Sturmian bounds for H₆⁵⁺ as an uneven chain

Nuclei 1–6, each of charge 1, are fixed on the z axis at 0, 1, 2.5, 4, 5.5 and 6.5. An electron in ℝ³, at distances r₁, …, r₆ from them, has H = −½Δ − 1/r₁ − … − 1/r₆ in atomic units. We enclose its ground energy E.

Bounds are rounded outwards (lower ones down, upper ones up), and the ratios Mv/v up for E's lower bound and down for its upper one. Gaps and percentages of −E come from the printed bounds.

The point group D∞h makes the sites within {1,6}, {2,5} and {3,4} equivalent. The table gives the distances Rᵢⱼ, the potential of the other charges Zⱼ, and ⟨H⟩ (rounded up) in each nucleus's own 1s orbital. Distances, overlaps and matrices are shown rounded, but used unrounded.
site | to 1 | to 2 | to 3 | to 4 | to 5 | to 6 | Σ Zⱼ/Rᵢⱼ | 1s energy
1 | 0 | 1 | 2.5 | 4 | 5.5 | 6.5 | 1.99 | −2.20
2 | 1 | 0 | 1.5 | 3 | 4.5 | 5.5 | 2.40 | −2.54
3 | 2.5 | 1.5 | 0 | 1.5 | 3 | 4 | 2.32 | −2.63
Site 3 gives E ≤ −2.63, and merging all 6 units of charge gives E ≥ −18.

In the inner product of −½Δ + k²/2, k/rᵢ = Σₙ Pᵢₙ/n, where Pᵢₙ projects on the n² Sturmians of shell n about site i (hydrogen orbitals, all with exponent k). So H ≥ −k²/2 exactly when K = Σ ZᵢPᵢₙ/n is at most k (Birman–Schwinger). Past shell N, replacing 1/n by 1/(N+1) raises K and gives a lower bound on E, while replacing it by 0 gives an upper bound. As Σₙ Pᵢₙ = 1, either leaves a finite matrix.

For N = 1, K ≤ 3 + ½Σ ZᵢPᵢ₁, and that sum's nonzero eigenvalues are those of Mᵢⱼ = S(Rᵢⱼ)Zⱼ, with the overlap S(R) = (1+kR)e^(−kR). For a positive v, the top one lies between the least and greatest (Mv)ᵢ/vᵢ (Collatz–Wielandt). At k = 3.6, S(1) = 0.126, S(1.5) = 0.029, S(2.5) = 0.0012 and the rest are under 0.0005. Here are M, with its columns summed over equivalent sites, and a v:
M | 1,6 | 2,5 | 3,4 | v | Mv/v
1 | 1.000 | 0.126 | 0.001 | 1 | 1.127
2 | 0.126 | 1.000 | 0.029 | 1 | 1.155
3 | 0.001 | 0.029 | 1.029 | 1 | 1.060
So K ≤ 3 + 1.155/2 ≤ 3.6, and E ≥ −6.48.
For the upper bound, K ≥ Σ ZᵢPᵢ₁. At k = 1.67, S(1) = 0.503, S(1.5) = 0.286, S(2.5) = 0.080, S(3) = 0.040, S(4) = 0.0096, S(4.5) = 0.0046, S(5.5) = 0.0010 and the rest are under 0.0005. Here are M, with its columns summed over equivalent sites, and a v:
M | 1,6 | 2,5 | 3,4 | v | Mv/v
1 | 1.000 | 0.504 | 0.089 | 3 | 1.790
2 | 0.504 | 1.005 | 0.326 | 4 | 1.708
3 | 0.089 | 0.326 | 1.286 | 4 | 1.679
So K reaches 1.679 ≥ 1.67, and E ≤ −1.39445.

More shells, with k tuned, give these bounds in interval arithmetic. Only functions invariant under D∞h are needed, as the ground state is positive.
N | functions | tail 6/(N+1) | lower | upper | gap/(−E) | time
1 | 3 | 3 | −6.37 | −1.44 | 169% | 20 ms
2 | 9 | 2 | −4.15 | −1.86 | 78% | 20 ms
3 | 18 | 3/2 | −3.45 | −2.26 | 41% | 10 ms
4 | 30 | 6/5 | −3.16 | −2.50 | 23% | 20 ms
6 | 63 | 6/7 | −2.99 | −2.79 | 6.8% | 20 ms
8 | 108 | 2/3 | −2.946 | −2.881 | 2.2% | 30 ms
12 | 234 | 6/13 | −2.932 | −2.916 | 0.55% | 60 ms
16 | 408 | 6/17 | −2.9289 | −2.9226 | 0.22% | 0.2 s
20 | 630 | 2/7 | −2.9279 | −2.9247 | 0.11% | 0.3 s
From N = 12 to 20 the gap falls like N^−3.2. The upper bound passes site 3's −2.63 by N = 6. An uncertified Ritz calculation in 294 Gaussians gives −2.9268.

A cut only misprices the weight beyond it. Here, uncertified, are the N = 20 trial state's weights ⟨Pᵢₙ⟩ in percent, the Gaussians' ⟨1/rᵢ⟩ = −∂E/∂Zᵢ, and the same derivative of the N = 2 lower bound.
site | n=1 | 2 | 3 | 4 | 5 | 6 | 7 | n>7 | ⟨1/rᵢ⟩ | at N=2
1 | 5.1 | 9.7 | 13.0 | 13.9 | 15.0 | 13.7 | 9.9 | 19.7 | 0.408 | 1.28
2 | 17.0 | 14.5 | 17.3 | 15.1 | 12.4 | 8.7 | 6.1 | 8.9 | 0.610 | 1.37
3 | 31.1 | 24.1 | 21.1 | 10.2 | 7.4 | 1.6 | 2.0 | 2.5 | 0.846 | 0.903
So ⟨−½Δ⟩ ≈ −2.927 + 2×0.408 + 2×0.610 + 2×0.846 ≈ 0.80. Cutting only some sites from 20 shells to 2 drops the lower bound from −2.928 to −3.359 for {1,6} (15% of −E), −3.201 for {2,5} (9.3%) and −3.105 for {3,4} (6.1%).

Changing the charge of {3,4}, at N = 20:
charge | E
0.25 | [−2.0441, −2.0379]
0.5 | [−2.2802, −2.2748]
0.75 | [−2.5604, −2.5562]
1 | [−2.9279, −2.9247]
1.25 | [−3.4027, −3.3986]
1.5 | [−3.9599, −3.9534]
E is concave in it, with slope −2⟨1/r₃⟩. So the chords from 1 to 0.75 and 1.25 prove 0.72 ≤ ⟨1/r₃⟩ ≤ 0.956.